Certified bond orders and spin densities of a seven-site cluster with 13 bonds in the Hubbard model

The seven sites have one orbital each, and the 13 bonds are 1–2–3–4–5–6, 1–3, 1–4, 1–5, 1–6, 1–7, 2–5, 2–7 and 3–6. The Hamiltonian is H = −t Σ hᵢⱼ + U Σ nᵢ↑nᵢ↓, where hᵢⱼ = Σσ (c†ᵢσ cⱼσ + h.c.) hops along a bond. Here t = 1 and U = 8, so energies are in units of t.

Consider the lowest state of this finite lattice model with seven electrons and total spin S = Sᶻ = 1/2, or the equal mixture if there are several. We bound its expectation values of 12 local operators X, such as h₁₇, Sᶻ₂, n₄↑n₄↓ and S₁·S₇. A bond's order is ⟨hᵢⱼ⟩/2.

Bounds are rounded outwards (lower ones down, upper ones up, after a tiny safety margin that can shift even round values). Ratios and percentages come from the printed numbers.

The one-electron levels are −3.970, −0.820, 0 (twice), 0.577, 1.684 and 2.529, so seven free electrons leave an open shell, with three in the two orbitals at 0. A Lanczos vector of spin 1/2 over 1225 determinants shows that the lowest doublet has ⟨H⟩ ≤ −2.8658, against −2.3780 for the best determinant found, a correlation energy of 0.4878. So that doublet's ⟨X⟩ lies between the least and greatest values over all moments that obey its ceiling on ⟨H⟩, make ⟨A†B⟩ a positive semidefinite matrix, and have ⟨A†Z⟩ = 0 for Z = Σnᵢ − 7 and the total Sᶻ − 1/2 and S⁺. They are also invariant under the four permutations of the sites that preserve H. A and B run over 1, cᵢσ, nᵢ, nᵢ↑nᵢ↓, cᵢ↑cᵢ↓ and the spins Sᵢ and the families below, together with adjoints, spin-rotated images and i ↔ j.

level | added | moments | ⟨H⟩ ≥ | room under the ceiling | room/correlation energy | seconds for all X
1 | nᵢ↓cᵢ↑ on the 7 sites | 233 | −4.3100 | 1.4442 | 296% | 1.3
2 | Sᶻᵢcⱼ↑ + S⁻ᵢcⱼ↓ on the 13 bonds; Sᶻᵢcₖ↑ + S⁻ᵢcₖ↓ on the 8 pairs i, k two bonds apart | 1071 | −3.0404 | 0.1746 | 36% | 26
3 | Sᵢ×Sⱼ on the 13 bonds; S⁺ᵢcⱼ↓ on the 13 bonds; c†ᵢσ cⱼσ′ and cᵢσ cⱼσ′ on the 13 bonds | 1903 | −3.0142 | 0.1484 | 30% | 470
4 | stationarity conditions, ⟨[H, A†B]⟩ = 0, true of any eigenstate, for A and B of the form cᵢ↑ or nᵢ↓cᵢ↑ | 1931 | −3.0110 | 0.1452 | 30% | 410

Each end of each interval on ⟨X⟩ has its own verified certificate.

X | level 1 | level 2 | level 3 | level 4 | symmetry-averaged trial state
h₁₂ | [−0.83, 1.61] | [−0.10, 0.83] | [−0.072, 0.758] | [−0.024, 0.681] | 0.127
h₁₃ | [−0.38, 1.18] | [−0.02, 0.62] | [0.000, 0.588] | [0.031, 0.529] | 0.254
h₁₄ | [−0.40, 1.23] | [0.03, 0.76] | [0.043, 0.730] | [0.060, 0.624] | 0.186
h₁₇ | [−0.79, 1.72] | [0.05, 1.22] | [0.078, 1.172] | [0.096, 0.934] | 0.808
h₂₃ | [−0.44, 1.21] | [0.10, 0.75] | [0.144, 0.730] | [0.160, 0.675] | 0.451
h₁₇ − h₁₂ | [−1.72, 1.87] | [−0.53, 1.07] | [−0.450, 1.027] | [−0.382, 0.805] | 0.681
Sᶻ₂ | [−0.26, 0.51] | [−0.16, 0.47] | [−0.156, 0.453] | [−0.154, 0.448] | 0.273
Sᶻ₃ | [−0.25, 0.36] | [−0.16, 0.35] | [−0.156, 0.329] | [−0.153, 0.327] | −0.147
n₁↑n₁↓ | [−0.01, 0.35] | [0.015, 0.156] | [0.019, 0.144] | [0.044, 0.107] | 0.063
n₄↑n₄↓ | [−0.01, 0.23] | [0.007, 0.080] | [0.009, 0.076] | [0.021, 0.061] | 0.031
S₁·S₂ | [−0.75, 0.75] | [−0.53, 0.23] | [−0.465, 0.222] | [−0.460, 0.216] | 0.124
S₁·S₇ | [−0.75, 0.75] | [−0.70, 0.20] | [−0.689, 0.178] | [−0.671, 0.174] | −0.624

No level proves that ⟨h₁₇⟩ > ⟨h₁₂⟩ or that the spin density on site 3 is negative, as in the trial state. Subtracting level 4's intervals of h₁₇ and h₁₂ would give [−0.585, 0.958], 1.30 times as wide as bounding the difference itself. Stationarity narrows the intervals by 1% for Sᶻ₃ up to 50% for n₁↑n₁↓.

A worse trial state raises the ceiling. At level 3 the interval for h₁₂ then grows like this:

ceiling raised by | room | interval | width/√room
0 | 0.1484 | [−0.072, 0.758] | 2.2
0.1 | 0.2484 | [−0.154, 0.942] | 2.2
0.4 | 0.5484 | [−0.357, 1.310] | 2.3
2 | 2.1484 | [−1.125, 1.913] | 2.1

From the first row to the third, the width goes as the room to the power 0.53, near the ½ expected if the least energy at fixed ⟨X⟩ is quadratic in ⟨X⟩.